Periodic minorants for the fluxonium potential 0.25φ² + 6 cos φ − 3 cos 2φ

A Josephson junction shunted by an inductor, at half a flux quantum, has H = 4n² + V in units of its charging energy, with V = 0.25φ² + 6 cos φ − 3 cos 2φ. Here n = −i d/dφ, and φ runs over the whole line. Bound the two lowest levels, E₀ and E₁.

Bounds, including those on π² and E₁ − E₀, are rounded outwards (lower ones down, upper ones up). Gaps come from the printed numbers.

Replacing the cosines by −9 leaves an oscillator of frequency 2, so E₀ ≥ −8.00 and E₁ ≥ −6.00. To do better, take a whole number M, put z = cos(φ/M), and keep the first J of the positive terms in φ² = M²[2(1 − z) + (1/3)(1 − z)² + (4/45)(1 − z)³ + …], for |φ| ≤ πM. Neumann cuts at ±πM only lower the levels, so in each parity the lesser of the inner level and the least V outside is a lower bound. With M = 3, V > 13.05 outside, as π² > 9.8, and J = 1 gives V ≥ −96z⁶ + 144z⁴ + 24z³ − 54z² − 22.5z + 7.5 inside. The inner problem's lowest even and odd states ψ have the sign of a factor G, so μₜ = ∫zᵗGψ dφ are moments of a positive measure (Handy and Bessis). Write (H − E)Gh(z) = GR, with primes for d/dz. Then ∫GRψ dφ = 0 is their recursion.
For E₀, with G = 1 and μ₀ = 1:
  R = ((4/9)z² − 4/9)h″ + (4/9)zh′ + (−96z⁶ + 144z⁴ + 24z³ − 54z² − 22.5z + 7.5 − E)h
  −96μₜ₊₆ + 144μₜ₊₄ + 24μₜ₊₃ − 54μₜ₊₂ − 22.5μₜ₊₁ + [(1/18)(8t² + 135) − E]μₜ − (4/9)t(t − 1)μₜ₋₂ = 0
  μ₆ = (15 − 2E − 45μ₁ − 108μ₂ + 48μ₃ + 288μ₄)/192
  μ₇ = (143μ₁ − 18Eμ₁ − 405μ₂ − 972μ₃ + 432μ₄ + 2592μ₅)/1728
  μ₈ = (373 − 54E − 1215μ₁ − 2582μ₂ − 36Eμ₂ + 486μ₃ + 5832μ₄ + 864μ₅)/3456
At E = −2.4,
  h = −z⁸ + z⁷ + 2z⁶ − 2z⁵ − 0.6z⁴ + 0.2z³ + 0.36z² + 0.015z + 0.04
  h′ = −8z⁷ + 7z⁶ + 12z⁵ − 10z⁴ − 2.4z³ + 0.6z² + 0.72z + 0.015
  h″ = −56z⁶ + 42z⁵ + 60z⁴ − 40z³ − 7.2z² + 1.2z + 0.72
  R = 96z¹⁴ − 96z¹³ − 336z¹² + 312z¹¹ + 423.6z¹⁰ − 290.7z⁹ − (76006/225)z⁸ + (48437/450)z⁷ + (1862/9)z⁶ − (4247/90)z⁵ − (4102/75)z⁴ + (11347/900)z³ + 4.9065z² − (7669/6000)z + 0.076
R is positive for −1 < z < 1, with minimum 0.0031 at z ≈ 0.115. As h > 0 too, the local energy E + R/h exceeds E, and E₀ > −2.4 (Barta).
For E₁, with G = sin(φ/6) and μ₀ = 1:
  R = ((4/9)z² − 4/9)h″ + ((8/9)z + 4/9)h′ + (−96z⁶ + 144z⁴ + 24z³ − 54z² − 22.5z + 137/18 − E)h
  −96μₜ₊₆ + 144μₜ₊₄ + 24μₜ₊₃ − 54μₜ₊₂ − 22.5μₜ₊₁ + [(1/18)(8t² + 8t + 137) − E]μₜ + (4/9)tμₜ₋₁ − (4/9)t(t − 1)μₜ₋₂ = 0
  μ₆ = (137 − 18E − 405μ₁ − 972μ₂ + 432μ₃ + 2592μ₄)/1728
  μ₇ = (8 + 153μ₁ − 18Eμ₁ − 405μ₂ − 972μ₃ + 432μ₄ + 2592μ₅)/1728
  μ₈ = (379 − 54E − 1183μ₁ − 2546μ₂ − 36Eμ₂ + 486μ₃ + 5832μ₄ + 864μ₅)/3456
At E = −3,
  h = z⁶ − z⁵ − 0.6z⁴ + 0.2z³ + 0.4z² + 0.03z + 0.04
  h′ = 6z⁵ − 5z⁴ − 2.4z³ + 0.6z² + 0.8z + 0.03
  h″ = 30z⁴ − 20z³ − 7.2z² + 1.2z + 0.8
  R = −96z¹² + 96z¹¹ + 201.6z¹⁰ − 139.2z⁹ − 202.8z⁸ + 43.02z⁷ + (32116/225)z⁶ − (1048/225)z⁵ − (10547/225)z⁴ + (304/225)z³ + (10697/1800)z² − (1319/1800)z + 37/450
R is positive for −1 < z < 1, with minimum 0.012 at z ≈ 0.529. Also h > 0, so E₁ > −3.

The table has the best bounds found for other M and J too, each with an exactly checked h. Diagonalization guides the choice of M, E and the highest moment, and the times leave out the lower orders run first. The gap is from E₀'s lower bound to its best upper bound, which is given below, relative to E₁ − E₀ ≈ 0.0358.

M | J | highest moment in either parity | E₀ ≥ | E₁ ≥ | gap | seconds
3 | 1 | 24 | −1.64 | −1.61 | 6.5 | 0.6
3 | 2 | 32 | −1.447 | −1.412 | 1.1 | 1
4 | 1 | 32 | −1.54 | −1.51 | 3.7 | 1
4 | 3 | 40 | −1.4092 | −1.3735 | 0.050 | 2
5 | 4 | 56 | −1.407462 | −1.371678 | 0.0015 | 9
6 | 8 | 64 | −1.40740905 | −1.371623614 | 6.1×10⁻⁶ | 15

For M = 4 and J = 3 the potential is (−17280z⁸ + 34560z⁶ − 19440z⁴ − 16z³ + 2268z² − 528z + 571)/45. Moments up to z⁸, z¹², z¹⁶, z²⁰, z²⁴, z³² and z⁴⁰ give E₀ ≥ −6.7, −4.4, −2.5, −1.69, −1.460, −1.4100 and −1.4092.

From above, a Gaussian of variance v, and φ times it, have the energies
  1/v + 0.25v + 6 exp(−0.5v) − 3 exp(−2v)
  3/v + 0.75v + 6(1 − v) exp(−0.5v) − 3(1 − 4v) exp(−2v)

oscillator states of each parity | v | E₀ ≤ | E₁ ≤
1 | 4 | 2.07 | 1.33
4 | 1.4 | −1.28 | −1.16
12 | 0.6 | −1.4074072 | −1.3716220
45 | 0.8 | −1.40740883 | −1.371623518

So the best bounds put the transition energy E₁ − E₀ in [0.035785216, 0.035785532].